Casimir inequalities for a spin-1 Heisenberg strip with four sites, one triangle and one pendant spin per cell

Each cell n ∈ ℤ has spins aₙ, bₙ, cₙ and dₙ of length 1 (ħ = 1), and

H = Σₙ [aₙ·bₙ + bₙ·cₙ + aₙ·cₙ + bₙ·dₙ + cₙ·aₙ₊₁].

Bound the ground-state energy per cell, e, in exact rationals by adding angular momenta.

Bounds and percentage ranges are rounded outwards (lower ends down, upper ends up). The gap and percentages come from the printed bounds.

Averaged over n, let x = ⟨aₙ·bₙ + bₙ·cₙ⟩/2, y = ⟨aₙ·cₙ⟩, z = ⟨bₙ·dₙ⟩ and u = ⟨cₙ·aₙ₊₁⟩, so that e = 2x + y + z + u. A block here is two groups of spins, with one coupling inside each and one between them. The pairs in a group of total length A add up to [A(A + 1) − Σs(s + 1)]/2, and groups of lengths A ≥ B have a scalar product in [−B(A + 1), AB]. A block's lowest level, averaged over its images under the lattice's symmetries, is a linear inequality on the means, and a linear program combines these.

Single bonds give x ≥ −2, y ≥ −2, z ≥ −2 and u ≥ −2, so e ≥ −4 − 2 − 2 − 2 = −10.

Blocks of three spins:
- (a₁ + b₁ + c₁)² ≥ 0 puts its three pairs' sum at or above (0 − 3×2)/2, so 2x + y ≥ −3 (the last optimum had −6).
Then e = (2x + y) + z + u ≥ −3 − 2 − 2 = −7. An optimal point is x = −1, y = −1, z = −2, u = −2. Such blocks of four, five or six gain nothing in x, y, z and u alone.

Bring in the uncoupled p = ⟨aₙ·dₙ + cₙ·dₙ⟩/2, which must cancel in the end:
- With a₁ + c₁ + d₁ of length 0, 1, 2 or 3, 3 b₁·(a₁ + c₁ + d₁) + a₁·c₁ + a₁·d₁ + c₁·d₁ is at least 0 − 3 = −3, −6 − 2 = −8, −9 + 0 = −9 or −12 + 3 = −9, so 6x + y + 3z + 2p ≥ −9.
- c₁·(a₁ + a₂) ≥ −1×(2 + 1), so y + u ≥ −3.
- With a₁ + c₁ of length 0, 1 or 2, −d₁·(a₁ + c₁) + a₁·c₁ is at least 0 − 2 = −2, −1 − 1 = −2 or −2 + 1 = −1, so y − 2p ≥ −2.
Then e = (1/3)(6x + y + 3z + 2p) + (1/3)(y + u) + (1/3)(y − 2p) + (2/3)u ≥ −3 − 1 − 2/3 − 4/3 = −6. An optimal point is x = −1, y = −1, z = −1, u = −2, p = 1/2.

Bring in the uncoupled q = ⟨bₙ·aₙ₊₁ + cₙ·bₙ₊₁⟩/2 and r = ⟨aₙ·aₙ₊₁ + cₙ·cₙ₊₁⟩/2, which must cancel in the end:
- With a₁ + b₁ + a₂ of length 0, 1, 2 or 3, 3 c₁·(a₁ + b₁ + a₂) + a₁·b₁ + a₁·a₂ + b₁·a₂ is at least 0 − 3 = −3, −6 − 2 = −8, −9 + 0 = −9 or −12 + 3 = −9, so 4x + 3y + 3u + q + r ≥ −9.
- With a₁ + b₁ of length 0, 1 or 2, −2 a₂·(a₁ + b₁) + a₁·b₁ is at least 0 − 2 = −2, −2 − 1 = −3 or −4 + 1 = −3, so x − 2q − 2r ≥ −3.
- With a₁ + c₁ of length 0, 1 or 2, −2 d₁·(a₁ + c₁) + a₁·c₁ is at least 0 − 2 = −2, −2 − 1 = −3 or −4 + 1 = −3, so y − 4p ≥ −3.
Then e = (2/15)(6x + y + 3z + 2p) + (4/15)(4x + 3y + 3u + q + r) + (2/15)(x − 2q − 2r) + (1/15)(y − 4p) + (3/5)z + (1/5)u ≥ −6/5 − 12/5 − 2/5 − 1/5 − 6/5 − 2/5 = −29/5 = −5.8. An optimal point is x = −3/5, y = −3/5, z = −2, u = −2, p = 3/5, q = 3/5, r = 3/5.

All two-group blocks of up to six among seven consecutive spins (ordered a₁, b₁, c₁, d₁, a₂, …), with 17 unknowns, stay at −29/5. The uncoupled p, q and r were picked with hindsight, by trying subsets of the means in this program's certificate.

From above, take products of blocks in which two groups at full length are coupled to their least total spin. The projection theorem gives the moments, and a bond between blocks has their product. Periods of 1 and 2 cells were searched.
- Single spins, repeated every cell: point a₁, d₁ up and b₁, c₁ down. Then x = (−1 + 1)/2 = 0, y = −1, z = −1 and u = −1, so e ≤ −3.
- Pairs, repeated every cell: couple b₁ with d₁ to a singlet, so that ⟨b₁·d₁⟩ = −2; point a₁ up and c₁ down. Then x = 0, y = −1, z = −2 and u = −1, so e ≤ −4.
- Up to five spins, repeated every cell: couple b₁ + a₂ (spin 2) with c₁ + d₁ (spin 2) to a singlet, so that, for example, ⟨b₁·c₁⟩ = −3/2. Then x = (0 − 3/2)/2 = −3/4, y = 0, z = −3/2 and u = −3/2, so e ≤ −9/2 = −4.5.

Numerically, locally translation-invariant density matrices on 7 spins certify e ≥ −5.279 (0.7 s for the best cluster tried), and a matrix-product state of bond dimension 32 certifies e ≤ −5.180 (0.7 s). The gap between the rational bounds −29/5 and −9/2 is 1.30, about 25% of |e| ≈ 5.180. By the numerical bounds, the rational lower bound's own error is 40 to 48% of that gap.

The matrix-product state has x = −0.554, y = −0.694, z = −1.793, u = −1.586, p = 0.450, q = 0.402 and r = 0.484 (uncertified). Its excess over −29/5 is the sum of each inequality's slack times its multiplier:

inequality | slack | multiplier | product
6x + y + 3z + 2p ≥ −9 | 0.503 | 2/15 | 0.067
4x + 3y + 3u + q + r ≥ −9 | 0.830 | 4/15 | 0.221
x − 2q − 2r ≥ −3 | 0.674 | 2/15 | 0.090
y − 4p ≥ −3 | 0.506 | 1/15 | 0.034
z ≥ −2 | 0.207 | 3/5 | 0.124
u ≥ −2 | 0.414 | 1/5 | 0.083

These products, from the rounded means, add up to 0.619.